The scattering parameter of the finite-range potential r²(1 − r²)² in two dimensions, |m| = 1, bounded by its Born series

In the continuum in two dimensions, H = −∇² + g v(r) (ħ = 1, mass ½), with v(r) = r²(1 − r²)² for r < 1 and v = 0 beyond. At zero energy and |m| = 1 the radial function R approaches r − a/r. How tightly do N Born terms confine a at g = 100 and g = −38, and what changes with |m| = 2?

Bounds are rounded outwards (lower ones down, upper ones up), as is the limit on the eigenvalues x, but coefficients in formulas go to the nearest. Percentages, except shares of μ, come from the printed numbers.

Expand R/r = Σ(−g)ⁿfₙ from the free solution f₀ = 1. Later orders are bounded and solve −fₙ₊₁″ − 3fₙ₊₁′/r = v fₙ with fₙ₊₁′(1) = −2fₙ₊₁(1). Then a = m₀g − m₁g² + m₂g³ − …, with mₙ = fₙ₊₁(1).

v f₀ = r² − 2r⁴ + r⁶
f₁ = 1/48 − r⁴/24 + r⁶/24 − r⁸/80
m₀ = 1/120 ≈ 0.008333333
v f₁ = r²/48 − r⁴/24 − r⁶/48 + r⁸/8 − 11r¹⁰/80 + r¹²/15 − r¹⁴/80
f₂ = 11/32256 − r⁴/1152 + r⁶/1152 + r⁸/3840 − r¹⁰/960 + 11r¹²/13440 − r¹⁴/3360 + r¹⁶/23040
m₁ = 1/8064 ≈ 0.0001240079
v f₂ = 11r²/32256 − 11r⁴/16128 − 17r⁶/32256 + r⁸/384 − 3r¹⁰/1280 − r¹²/1440 + 17r¹⁴/5376 − r¹⁶/336 + 47r¹⁸/32256 − 31r²⁰/80640 + r²²/23040
f₃ = 13/2433024 − 11r⁴/774144 + 11r⁶/774144 + 17r⁸/2580480 − r¹⁰/46080 + r¹²/71680 + r¹⁴/322560 − 17r¹⁶/1548288 + r¹⁸/120960 − 47r²⁰/14192640 + 31r²²/42577920 − r²⁴/14376960
m₂ = 53/27675648 ≈ 1.915041×10⁻⁶
m₃ = 3613/121602539520, m₄ ≈ 4.612777×10⁻¹⁰, m₅ ≈ 7.162145×10⁻¹²

These are moments of a positive measure μ on the eigenvalues x of the Birman–Schwinger kernel K = √v (−∇²)⁻¹ √v, and a = ∫ g dμ/(1 + gx). Here Tr K = 1/48 ≈ 0.020833, which exceeds each x, so 0 < x < 1/48. For g > −48, Jensen's inequality for dμ shows that (g/120)/(1 + 5g/336) is below a for repulsion and above it for attraction. For x dμ it gives a ≤ g/120 − (g²/8064)/(1 + 53g/3432). For (1 − 48x)dμ, whose mean is (m₁ − 48m₂)/(m₀ − 48m₁) = 185/13728, it gives a ≥ (143g/21210)/(1 + 185g/13728) + (9g/5656)/(1 + g/48). With m₀m₂ − m₁² = 1/1722040320, m₀m₃ − m₁m₂ ≈ 1.0116×10⁻¹¹ and m₁m₃ − m₂² ≈ 1.7086×10⁻¹⁴, the two-point Gauss rule sharpens the first formula to (g/120 + 979g²/46267200)/(1 + 1919g/110160 + 0.0000294230g²). Decimals are shown rounded, while these formulas, the Born sums and the bounds use unrounded ones. The tables use such rules for N moments, fixing nodes at the ends of the range as needed (Radau, Lobatto), and gaps are relative to a as found by direct integration.

At g = 100 the series diverges, its radius being below m₀/m₁ ≈ 67.20:
N | Born sum | lower | upper | gap
1 | 0.8333 | 0.270 | 0.834 | 164%
2 | −0.4067 | 0.3349 | 0.432 | 28%
3 | 1.508 | 0.3387 | 0.3460 | 2.1%
4 | −1.463 | 0.344152 | 0.3453 | 0.33%
5 | 3.150 | 0.344168 | 0.3442005 | 0.0094%
6 | −4.012 | 0.344197347 | 0.3441994 | 0.00060%
Direct integration (uncertified) gives 0.344197403, so the upper bound has 96% of the slack at N = 4.

At g = −38 the sector has no bound state, since 38 < 48:
N | Born sum | lower | upper | gap
1 | −0.3167 | −1.520 | −0.316 | 160%
2 | −0.4957 | −1.177 | −0.728 | 60%
3 | −0.6008 | −0.816 | −0.7500 | 8.8%
4 | −0.6628 | −0.7580 | −0.751892 | 0.81%
5 | −0.6993 | −0.752012 | −0.75191796 | 0.013%
6 | −0.7209 | −0.7519213 | −0.7519186666 | 0.00035%
Direct integration (uncertified) gives −0.7519186723, so the four-term sum misses by 12% and the Gauss rule by 0.0035%.

With |m| = 2, R approaches r² − a/r², R/r² = Σ(−g)ⁿfₙ, f₀ = 1 and −fₙ₊₁″ − 5fₙ₊₁′/r = v fₙ with fₙ₊₁′(1) = −4fₙ₊₁(1):
v f₀ = r² − 2r⁴ + r⁶
f₁ = 1/96 − r⁴/32 + r⁶/30 − r⁸/96
m₀ = 1/480 ≈ 0.002083333
v f₁ = r²/96 − r⁴/48 − r⁶/48 + 23r⁸/240 − 13r¹⁰/120 + 13r¹²/240 − r¹⁴/96
f₂ = 27/358400 − r⁴/3072 + r⁶/2880 + r⁸/4608 − 23r¹⁰/33600 + 13r¹²/23040 − 13r¹⁴/60480 + r¹⁶/30720
m₁ = 11/967680 ≈ 0.00001136739
m₂ = 593/8626176000, m₃ ≈ 4.244832×10⁻¹⁰
Now Tr K = 1/96 ≈ 0.010417 and Tr K² = 17/403200 ≈ 0.000042163, so 0 < x < 1/154. For g > −154, 0.000521026g/(1 + 0.00234641g) + 0.00156231g/(1 + g/154) ≤ a ≤ g/480 − (11g²/967680)/(1 + 4151g/686400). At g = 100 that is 0.13692 ≤ a ≤ 0.13750, around the integrated 0.1372031, a gap of 0.42% instead of 2.1%. The Gauss rule (g/480 + 3.94517×10⁻⁶ g²)/(1 + 0.00735003g + 7.10710×10⁻⁶ g²) gives a ≥ 0.1371953. Numerically, the largest x is 1/160.9 instead of 1/64.40, and its share of μ 85% instead of 95%.